A moment bootstrap for the pair-hopping model on the diamond lattice at n = 1/2

Spin-½ electrons move on an infinite three-dimensional lattice with sites A and B in each cell. Each cell's bonds, with the far end's cell offset in brackets, are A–B, B–A(1,0,0), B–A(0,1,0), B–A(0,0,1). Each site has four bonds.

  H = Σ_bonds [−t T_ij − W P_ij] + Σ_sites U d_i,

with T_ij = Σ_σ (c†_iσ c_jσ + h.c.), n_i = n_i↑ + n_i↓, d_i = n_i↑ n_i↓ and P_ij = c†_i↑ c†_i↓ c_j↓ c_j↑ + h.c. Here t = 1, W = −2 and U = 4. There are n = 1/2 electrons per site, or 1 per cell, and e is the ground-state energy per site. Which families of operators raise the lower bound on e most?

Bounds on e are rounded outwards (lower ones down, upper ones up), and a tiny safety margin can shift even round values. Gaps and percentages come from the rounded bounds.

For any operators O_a, the matrix ⟨O_a† O_b⟩ is positive semidefinite. The expectation values (moments) of a ground state averaged over the symmetries of H obey this. So the least energy of all symmetric moments that do, and that have the given density, is a lower bound, which a sum of squares certifies. Sites are named by position, so B100 is site B of cell (1,0,0). The equation of motion
  [c↑(A111), H] = −[c↑(B011) + c↑(B101) + c↑(B110) + c↑(B111)] + 4 n↓(A111) c↑(A111) + 2 c†↓(A111) [c↓(B011) c↑(B011) + c↓(B101) c↑(B101) + c↓(B110) c↑(B110) + c↓(B111) c↑(B111)]
suggests which O to try.

Positive density matrices on single bonds, kept throughout, give e ≥ −2.0001. At that optimum the amplitudes g = ⟨c†_i↑ c_j↑⟩ around a site have Σg² = 4 × 0.250² ≈ 0.250, above Pauli's limit ⟨n↑⟩(1 − ⟨n↑⟩) = 0.250 × 0.750 ≈ 0.188. Operators are taken from windows: those of radius 0 to 2, counted in bonds, around the sites A000 B000 A001 A010 hold 4, 14 and 38 sites. Taking as O every c_i and c†_i in the largest window gives −1.6691. That optimum has Σg² = 4 × 0.167² ≈ 0.112. The site is empty, spin up, spin down or doubly occupied with probabilities 0.583, 0.167, 0.167 and 0.083, for which Cauchy–Schwarz allows 0.167(√0.583 + √0.083)² ≈ 0.185. Adding b_iσ = (2n_i,−σ − 1)c_iσ gives −1.4108. With windows of radius 0, 1 and 2 this bound is −1.7758, −1.4475 and −1.4108.

Upper bounds come from trial states. Uncorrelated sites, filled at random so as to minimize just the on-site terms, have energy 0. A Hartree–Fock state (local spins up to 0.23, a net spin of 0.10 per site) gives e ≤ −0.9003. Separate rods holding 3/4 of the bonds, in matrix-product states of bond dimension 50, give e ≤ −0.8380. A gap is the distance from a lower bound to −0.9003, relative to the energy 0.9003 gained over the uncorrelated sites.

Each round now tries every remaining family and keeps the best. One-site operators fill the window of radius 2, and the others that of radius 1, which has 13 bonds. Here a pair i, j is a bond; a triple i, j, k is any three connected sites; l is two bonds from i; ñ_i = n_i − 1; S is the spin. Adjoints and all spin components are included. The 4-site ρ is the density matrix of the sites A000 B000 A001 A010. A ground state also has ⟨[H, O]⟩ = 0, which is tried for number-conserving O of low degree whose equation needs no new moments. Trials above a size limit were skipped. Each entry is the rise of the rounded lower bound, in percent of the distance 0.5105 from −1.4108 to the upper bound, and 0 stands for anything under 0.05.
family | new moments at first | round 1 | round 2 | round 3 | round 4 | round 5 | round 6
{n_i, n_i², S_i, c†_i c_j} | 132 | 4.0 | 3.2 | 0 | 0 | 0 | 0
{c_i c_i, c_i c_j} | 43 | 0 | 0.1 | 0 | 0 | 0 | 0
ñ_i c_j | 78 | 4.2 | 6.4 | 2.7 | 4.1 | 1.4 | kept
S_i c_j | 96 | 22.3 | 11.8 | kept | kept | kept | kept
c†_i c_j c_j | 78 | 18.7 | 10.7 | 4.7 | kept | kept | kept
S_i S_j | 20 | 0 | 0 | 0 | 0 | 0 | 0
S_i b_j | 96 | 17.8 | 9.1 | 0.6 | 1.0 | 0.6 | 0.5
ñ_i ñ_j c_k | 384 | 0 | 4.9 | 4.3 | 4.4 | kept | kept
c_i c_l | 64 | 0 | 0 | 0 | 0 | 0 | 0
S_i c_l | 299 | 0.3 | 3.3 | 1.6 | 1.5 | not tried | not tried
4-site ρ | 195 | 22.4 | kept | kept | kept | kept | kept
⟨[H, O]⟩ = 0 | 0 | no equations | 0.2 | 0 | 0 | 0 | 0
Once 4-site ρ is in, the gain from ñ_i ñ_j c_k grows from 0% to 4.9%. Once 4-site ρ is in, the gain from S_i c_l grows from 0.3% to 3.3%.

In the ladder each row adds to those above it. The last columns are some uncertified means at one optimum. Sums and limits use their unrounded values.
added | moments | largest matrix | seconds for this solve alone | lower bound | gap | d_i | T_ij | P_ij | S_i·S_j | Σg² | its Cauchy–Schwarz limit
bonds only | 10 | 4 | <0.1 | −2.0001 | 122% | 0.000 | 1.000 | 0.000 | 0.000 | 0.250 | 0.125
c_i | 25 | 38 | <0.1 | −1.6691 | 85% | 0.083 | 0.669 | −0.165 | 0.000 | 0.112 | 0.185
b_i | 58 | 76 | 0.1 | −1.4108 | 57% | 0.074 | 0.612 | −0.120 | −0.098 | 0.094 | 0.187
4-site ρ | 253 | 76 | 0.7 | −1.2966 | 44% | 0.057 | 0.618 | −0.073 | −0.094 | 0.095 | 0.187
S_i c_j | 341 | 102 | 0.7 | −1.2364 | 37% | 0.061 | 0.559 | −0.091 | −0.046 | 0.078 | 0.187
c†_i c_j c_j | 437 | 128 | 1 | −1.2126 | 35% | 0.067 | 0.525 | −0.108 | −0.038 | 0.069 | 0.187
ñ_i ñ_j c_k | 945 | 200 | 6 | −1.1902 | 32% | 0.043 | 0.573 | −0.054 | −0.049 | 0.082 | 0.185
ñ_i c_j | 1088 | 226 | 9 | −1.1831 | 31% | 0.037 | 0.583 | −0.041 | −0.048 | 0.085 | 0.182
S_i b_j | 1346 | 252 | 13 | −1.1806 | 31% | 0.038 | 0.584 | −0.041 | −0.048 | 0.085 | 0.183

From the bound −1.1806 after round 6, leaving out c_i costs 0.0566; c†_i c_j c_j costs 0.0204; b_i costs 0.0178; 4-site ρ costs 0.0126; S_i c_j costs 0.0096; ñ_i ñ_j c_k costs 0.0084; ñ_i c_j costs 0.0067; S_i b_j costs 0.0025.

The gap 0.2803 of the best bound splits among the terms of H by the difference of their uncertified means:
term | coefficient per site | mean in the bound | in the best trial state | part of the gap
d_i | 4 | 0.038 | 0.012 | −0.104
T_ij | −2 | 0.584 | 0.488 | 0.192
P_ij | 4 | −0.041 | 0.007 | 0.192

Result: −1.1806 ≤ e ≤ −0.9003, a gap of 31%.